Density-matrix bounds for HCPH⁺ as the C–P bond stretches, (8e, 8o)

The model geometry is planar Cs, with these bond lengths in Å: C–P 1.55; C–H1 1.07; P–H2 1.38. Angles: H1–C–P 159°, H2–P–C 150°. Dihedral: H1–C–P–H2 180°. From there C–P is set to r = 1.3, 1.55, 1.9, 2.2, 2.6, 3.1 and 3.9 Å, the pieces moving rigidly. At each point H is the Coulomb Hamiltonian of 8 electrons in the 8 natural orbitals of a ¹A′ CASSCF/cc-pVDZ solution, with 7 inner orbitals (6 a′, 1 a″) kept full. This finite model is defined by its integrals in double precision, and its lower bounds say nothing about the continuum.

Orbitals at 1.55 Å (Cs labels; main atomic weights):
1 (a′): σ(C–P, P–H2); P 3s 50%, C 2p 17%
2 (a′): σ(C–P, P–H2); P 3p 46%, H2 1s 24%
3 (a″): π(C–P); P 3p 53%, C 2p 46%
4 (a′): in-plane π(C–P); P 3p 51%, C 2p 38%
5 (a′): in-plane π*(C–P); C 2p 55%, P 3p 30%
6 (a″): π*(C–P); C 2p 52%, P 3p 46%
7 (a′): σ*(C–P, P–H2); P 3s 30%, H2 1s 22%, P 3p 17%
8 (a′): σ*(C–P, P–H2); P 3p 48%, H2 1s 29%

E(r) is H's lowest singlet eigenvalue, in millihartree (mEh) from −379.327 hartree. The correlation energy will mean its depth below the restricted Hartree–Fock solution of H that is reached from Φ, the closed-shell determinant of these orbitals with most weight in that state. How do the lower bounds hold up along this path, and do MP2 or coupled cluster fall below them?

Energy bounds are rounded outwards (lower ones down, upper ones up), and MP2, CCSD and CCSD(T) energies towards E. The bounds' gaps, and the percentages that follow, come from the printed numbers.

⟨H⟩ is linear in the one- and two-electron density matrices (the moments), so its minimum under conditions that every state obeys is a lower bound, here certified in interval arithmetic. The minimizing moments are called the optimum. With annihilators a, occupations n = a†a and their total N, ⟨B†B⟩ ≥ 0 for any linear combination B of monomials aa (D), a†a† (Q) or a†a (G). For aaa (T1) or a†aa (T2), the three-electron terms cancel in ⟨B†B + BB†⟩ ≥ 0. The moments are spin-invariant, and obey the sum rules ⟨X(N − 8)⟩ = ⟨XS_z⟩ = 0 for X = 1 or a†a.

Full CI gives the trial state Ψ (¹A′), which is numerically exact, so the gaps below are the lower bounds' own slack.
r | natural occupations | weight of Φ | correlation energy | E ≤
1.3 Å | 1.98 1.97 1.94 1.93 0.08 0.06 0.03 0.01 | 0.92 | 113 | −24.018
1.55 Å | 1.98 1.97 1.90 1.88 0.12 0.10 0.04 0.01 | 0.87 | 137 | −138.862
1.9 Å | 1.98 1.94 1.79 1.79 0.21 0.20 0.07 0.02 | 0.77 | 173 | −76.23
2.2 Å | 1.97 1.92 1.73 1.63 0.37 0.27 0.09 0.02 | 0.67 | 183 | −2.77
2.6 Å | 1.98 1.96 1.86 1.39 0.61 0.13 0.04 0.03 | 0.63 | 163 | 47.19
3.1 Å | 1.98 1.95 1.93 1.17 0.83 0.06 0.05 0.03 | 0.54 | 177 | 56.216
3.9 Å | 1.98 1.94 1.93 1.05 0.95 0.06 0.06 0.03 | 0.49 | 187 | 63.343

Lower bounds, with each gap as a share of the correlation energy:
r | DQ | DQG | DQG+T1 | DQG+T1+T2
1.3 Å | −518 (437%) | −39.66 (14%) | −30.02 (5.3%) | −24.862 (0.75%)
1.55 Å | −785 (472%) | −158.00 (14%) | −147.35 (6.2%) | −140.397 (1.1%)
1.9 Å | −1056 (566%) | −102.1 (15%) | −89.45 (7.6%) | −79.35 (1.8%)
2.2 Å | −1231 (671%) | −34.9 (18%) | −19.67 (9.2%) | −7.48 (2.6%)
2.6 Å | −1369 (869%) | 12.8 (21%) | 30.66 (10%) | 43.34 (2.4%)
3.1 Å | −1409 (828%) | 32.1 (14%) | 49.35 (3.9%) | 55.273 (0.53%)
3.9 Å | −1547 (861%) | 38.4 (13%) | 57.49 (3.1%) | 63.078 (0.14%)
mean seconds | 0.3 | 0.5 | 1.2 | 8.1

Next is the DQG optimum, uncertified. An eigenvalue is the least value of a condition's mean square over B with coefficients of norm 1 (– if above −10⁻⁵).
r | DQG gap | largest difference from Ψ's occupations | T1 eigenvalue | T2 eigenvalue | gap closed by T1
1.3 Å | 15.642 | 0.018 | −0.011 | −0.014 | 62%
1.55 Å | 19.138 | 0.025 | −0.015 | −0.019 | 56%
1.9 Å | 25.87 | 0.026 | −0.023 | −0.031 | 49%
2.2 Å | 32.13 | 0.056 | −0.031 | −0.046 | 47%
2.6 Å | 34.39 | 0.071 | −0.034 | −0.052 | 52%
3.1 Å | 24.116 | 0.096 | −0.035 | −0.046 | 72%
3.9 Å | 24.943 | 0.067 | −0.040 | −0.051 | 77%

At 1.55 Å, Ψ has the leading weights |22220000⟩ 0.872, |22202000⟩ 0.033, |22111100⟩ 0.026 (digits are occupations of that point's natural orbitals, in order). The DQG optimum violates T1, for example on orbitals 4 [in-plane π(C–P)], 5 [in-plane π*(C–P)] and 6 [π*(C–P)]. Take B₁ = a₆↓a₅↑a₄↑ and B₂ = a₆↑a₅↑a₄↓ (braces are anticommutators).
rounded mean of | Ψ | DQG
{B₁†, B₁} = n₄↑n₅↑n₆↓ + (1−n₄↑)(1−n₅↑)(1−n₆↓) = 1 − n₄↑ − n₅↑ − n₆↓ + n₄↑n₅↑ + n₄↑n₆↓ + n₅↑n₆↓ | 0.0087 | 0.0087
{B₂†, B₂} = n₄↓n₅↑n₆↑ + (1−n₄↓)(1−n₅↑)(1−n₆↑) | 0.0085 | 0.0031
{B₁†, B₂} = [n₅↑ + (1−n₅↑)]a†₄↑a†₆↓a₆↑a₄↓ = a†₄↑a†₆↓a₆↑a₄↓ | 0.0042 | 0.0076
In the last column the cross term's size exceeds the Cauchy–Schwarz limit √(0.0087×0.0031) = 0.0052. For B = B₁ − B₂, ⟨B†B + BB†⟩ = 0.0087 + 0.0031 − 2×0.0076 = −0.0034, against 0.0088 in Ψ. Alone, this 2×2 block gives E ≥ −157.98, closing 0.1% of the gap.

That optimum also violates T2, for example on orbitals 3 [π(C–P)], 4 [in-plane π(C–P)] and 5 [in-plane π*(C–P)]. Take B₁ = a†₃↑a₅↑a₄↑ and B₂ = a†₃↓a₅↓a₄↑.
rounded mean of | Ψ | DQG
{B₁†, B₁} = (1−n₃↑)n₄↑n₅↑ + n₃↑(1−n₄↑)(1−n₅↑) = n₃↑ − n₃↑n₄↑ − n₃↑n₅↑ + n₄↑n₅↑ | 0.0101 | 0.0086
{B₂†, B₂} = (1−n₃↓)n₄↑n₅↓ + n₃↓(1−n₄↑)(1−n₅↓) | 0.0099 | 0.0034
{B₁†, B₂} = −[n₄↑ + (1−n₄↑)]a†₃↓a†₅↑a₅↓a₃↑ = −a†₃↓a†₅↑a₅↓a₃↑ | −0.0041 | −0.0075
In the last column the cross term's size exceeds the Cauchy–Schwarz limit √(0.0086×0.0034) = 0.0054. For B = B₁ + B₂, ⟨B†B + BB†⟩ = 0.0086 + 0.0034 − 2×0.0075 = −0.0030, against 0.0118 in Ψ. Alone, this 2×2 block gives E ≥ −157.98, closing 0.1% of the gap.

At 2.6 Å, where the DQG gap is largest in mEh, Ψ has the leading weights |22220000⟩ 0.627, |22202000⟩ 0.258, |22111100⟩ 0.027. The DQG optimum violates T1, for example on orbitals 3 [σ*(C–P)], 4 [π(C–P)], 5 [π*(C–P)], 6 [in-plane π*(C–P)] and 7 [in-plane π(C–P)]. Take B₁ = a₇↑a₄↑a₃↑ and B₂ = a₆↑a₅↑a₃↑.
rounded mean of | Ψ | DQG
{B₁†, B₁} = n₃↑n₄↑n₇↑ + (1−n₃↑)(1−n₄↑)(1−n₇↑) = 1 − n₃↑ − n₄↑ − n₇↑ + n₃↑n₄↑ + n₃↑n₇↑ + n₄↑n₇↑ | 0.023 | 0.027
{B₂†, B₂} = n₃↑n₅↑n₆↑ + (1−n₃↑)(1−n₅↑)(1−n₆↑) | 0.009 | −0.001
{B₁†, B₂} = [n₃↑ + (1−n₃↑)]a†₄↑a†₇↑a₆↑a₅↑ = a†₄↑a†₇↑a₆↑a₅↑ | 0.002 | 0.012
The last column's −0.001 for B₂ is already impossible, and the cross term makes it worse. For B = B₁ − 2B₂, ⟨B†B + BB†⟩ = 0.027 − 4×0.001 − 4×0.012 = −0.025, against 0.051 in Ψ. Alone, this 2×2 block gains next to nothing.

That optimum also violates T2, for example on orbitals 4 [π(C–P)], 5 [π*(C–P)], 6 [in-plane π*(C–P)] and 7 [in-plane π(C–P)]. Take B₁ = a†₇↓a₆↑a₄↑ and B₂ = a†₆↓a₆↑a₅↑.
rounded mean of | Ψ | DQG
{B₁†, B₁} = n₄↑n₆↑(1−n₇↓) + (1−n₄↑)(1−n₆↑)n₇↓ = n₇↓ + n₄↑n₆↑ − n₄↑n₇↓ − n₆↑n₇↓ | 0.040 | 0.057
{B₂†, B₂} = n₅↑n₆↑(1−n₆↓) + (1−n₅↑)(1−n₆↑)n₆↓ | 0.007 | 0.000
{B₁†, B₂} = −[n₆↑ + (1−n₆↑)]a†₄↑a†₆↓a₇↓a₅↑ = −a†₄↑a†₆↓a₇↓a₅↑ | 0.003 | 0.019
In the last column B₂ has a mean square of about zero, which by Cauchy–Schwarz leaves no room for such a cross term. For B = B₁ − 2B₂, ⟨B†B + BB†⟩ = 0.057 + 4×0.000 − 4×0.019 = −0.019, against 0.056 in Ψ. Alone, this 2×2 block gains next to nothing.

At 3.9 Å, Ψ has the leading weights |22220000⟩ 0.487, |22202000⟩ 0.443, |22020020⟩ 0.0072. The DQG optimum violates T1, for example on orbitals 2 [σ(C–P)], 4 [π(C–P)], 5 [π*(C–P)], 6 [in-plane π*(C–P)] and 7 [in-plane π(C–P)]. Take B₁ = a₇↑a₅↓a₂↑, B₂ = a₆↑a₄↓a₂↑ and B₃ = a₆↑a₅↓a₂↑.
rounded mean of | Ψ | DQG
{B₁†, B₁} = n₂↑n₅↓n₇↑ + (1−n₂↑)(1−n₅↓)(1−n₇↑) = 1 − n₂↑ − n₅↓ − n₇↑ + n₂↑n₅↓ + n₂↑n₇↑ + n₅↓n₇↑ | 0.020 | 0.031
{B₂†, B₂} = n₂↑n₄↓n₆↑ + (1−n₂↑)(1−n₄↓)(1−n₆↑) | 0.009 | 0.029
{B₃†, B₃} = n₂↑n₅↓n₆↑ + (1−n₂↑)(1−n₅↓)(1−n₆↑) | 0.008 | 0.014
{B₁†, B₂} = [n₂↑ + (1−n₂↑)]a†₅↓a†₇↑a₆↑a₄↓ = a†₅↓a†₇↑a₆↑a₄↓ | 0.000 | 0.019
{B₁†, B₃} = [n₂↑n₅↓ − (1−n₂↑)(1−n₅↓)]a†₇↑a₆↑ = −(1 − n₂↑ − n₅↓)a†₇↑a₆↑ | −0.009 | −0.016
{B₂†, B₃} = [n₂↑n₆↑ − (1−n₂↑)(1−n₆↑)]a†₄↓a₅↓ = −(1 − n₂↑ − n₆↑)a†₄↓a₅↓ | 0.000 | 0.021
For B = B₁ − B₂ + B₃, the last column gives ⟨B†B + BB†⟩ = 0.031 + 0.029 + 0.014 − 2×0.019 − 2×0.016 − 2×0.021 = −0.038, against 0.019 in Ψ. Alone, this 3×3 block, the better of two tried, gives E ≥ 38.9, closing 2.0% of the gap.

MP2, CCSD (iterated from the CISD amplitudes) and CCSD(T) are floating-point values for the same H, on the restricted Hartree–Fock solution that Φ relaxes to. A value below a lower bound is marked with the first rung that shows it. Unmarked values lie above E.
r | HOMO–LUMO gap (hartree) | MP2 | CCSD | CCSD(T)
1.3 Å | 0.59 | −6.6 | −22.23 | −23.05
1.55 Å | 0.49 | −120.6 | −135.4 | −137.08
1.9 Å | 0.40 | −40.4 | −67.9 | −75.00
2.2 Å | 0.32 | 57.2 | 8.9 | −0.5
2.6 Å | 0.24 | 126.8 | 52.7 | 39.7 < DQG+T1+T2
3.1 Å | 0.18 | 142.5 | 56.73 | 51.7 < DQG+T1+T2
3.9 Å | 0.14 | 148.0 | 63.368 | 59.9 < DQG+T1+T2
CCSD(T) is below this H's exact energy at 2.6 Å, 3.1 Å and 3.9 Å, at 2.6 Å by at least 43.34 − 39.7 = 3.64 mEh (2.2% of the correlation energy).

One point's lower bound and another's upper bound enclose E(3.9 Å) − E(1.55 Å), which the trial energies put at 202.205.
conditions | at least | at most | width over that
DQG | 38.4 − (−138.862) = 177.262 | 63.343 − (−158.00) = 221.343 | 22%
DQG+T1 | 57.49 − (−138.862) = 196.352 | 63.343 − (−147.35) = 210.693 | 7.1%
DQG+T1+T2 | 63.078 − (−138.862) = 201.94 | 63.343 − (−140.397) = 203.74 | 0.89%
DQG proves that 1.55 Å is the lowest of these points in this orbital space, whereas DQ cannot rule out 1.3 Å, 1.9 Å, 2.2 Å, 2.6 Å, 3.1 Å or 3.9 Å.